A ring of 15 squares around 1/10 of a flux quantum

A B C D ·
E ○ ○ F G
H ○ I J ·
K ○ L · ·
M N O · ·

A flux f = 1/10 threads the hole ○, and the lettered unit squares are field-free, with Neumann walls. Bound the lowest eigenvalue λ₁ of the continuum magnetic Laplacian.

Bounds, including those on the difference between two levels, are rounded outwards (lower ones down, upper ones up). Gaps and that difference come from the printed bounds.

For an upper bound, let ψ have constant modulus, and let its phase change only across the strips from the hole to the outside: B, C, E, H, K, L and N of length 1; FG and IJ of length 2; ILO of length 3. They cross at right angles in I and L, and add like resistors, to Σ1/length = 25/3, so λ₁ ≤ (π/5)²/(15×25/3) ≤ 0.00316.

From below, split ψ into its means on the squares and a remainder, which costs at least π². That gives 1/λ₁ ≤ 1/a + 1/π², where a is the lowest level of the squares' graph Laplacian, with the phase π/5 on MN. Less 0.00187, that matrix has these Gaussian pivots:

square | neighbours | diagonal | pivot
A | B E | 1.99813 | 1.998
B | A C | 1.99813 | 1.498
C | B D | 1.99813 | 1.330
D | C F | 1.99813 | 1.246
E | A H | 1.99813 | 1.196
F | D G J | 2.99813 | 2.162
G | F | 0.99813 | 0.536
H | E K | 1.99813 | 1.137
I | J L | 1.99813 | 1.998
J | F I | 1.99813 | 0.617
K | H M | 1.99813 | 1.093
L | I O | 1.99813 | 1.082
M | K N | 1.99813 | 1.075
N | M O | 1.99813 | 1.067
O | L N | 1.99813 | 0.00014

All 15 are positive, so a > 0.00187 and λ₁ ≥ 0.00186. On Crouzeix–Raviart triangles of diameter h:

h | edges | Liu's bound | linear Ritz | gap/Ritz | time
1 | 105 | 0.00210 | 0.00262 | 20% | 10 ms
1/2 | 390 | 0.00222 | 0.00244 | 9.0% | 20 ms
1/4 | 1500 | 0.002282 | 0.002364 | 3.5% | 40 ms
1/8 | 5880 | 0.002305 | 0.002338 | 1.4% | 0.1 s

Given Liu's bound on a higher level, Lehmann–Goerisch with quartic elements encloses two.

f | graph bound | given | λ₁ | λ₂ | strips' bound
1/12 | 0.00129 | λ₃ ≥ 0.266 | 0.001611 to 0.001612 | 0.1906 to 0.1908 | π²/4500 ≤ 0.00220
1/10 | 0.00186 | λ₃ ≥ 0.274 | 0.002320 to 0.002321 | 0.1844 to 0.1845 | π²/3125 ≤ 0.00316
1/6 | 0.00520 | λ₃ ≥ 0.305 | 0.006440 to 0.006441 | 0.1595 to 0.1596 | π²/1125 ≤ 0.00878
1/4 | 0.0116 | λ₃ ≥ 0.345 | 0.01445 to 0.01446 | 0.1302 to 0.1303 | π²/500 ≤ 0.0198
1/3 | 0.0206 | λ₃ ≥ 0.387 | 0.02558 to 0.02559 | 0.1037 to 0.1038 | 4π²/1125 ≤ 0.0351
5/12 | 0.0320 | λ₃ ≥ 0.424 | 0.03949 to 0.03950 | 0.08049 to 0.08051 | π²/180 ≤ 0.0549
1/2 | 0.0432 | λ₃ ≥ 0.443 | 0.05136 to 0.05137 | 0.06551 to 0.06553 | π²/125 ≤ 0.0790

At f = 1/2 they avoid crossing by 0.0141 to 0.0142, and the lower quartic state has these probabilities, in percent and uncertified:

 2.6  4.9  8.2 10.8    ·
 1.0    ○    ○ 12.0 13.0
 0.1    ○ 11.3 12.2    ·
 0.8    ○  9.3    ·    ·
 2.3  4.5  7.0    ·    ·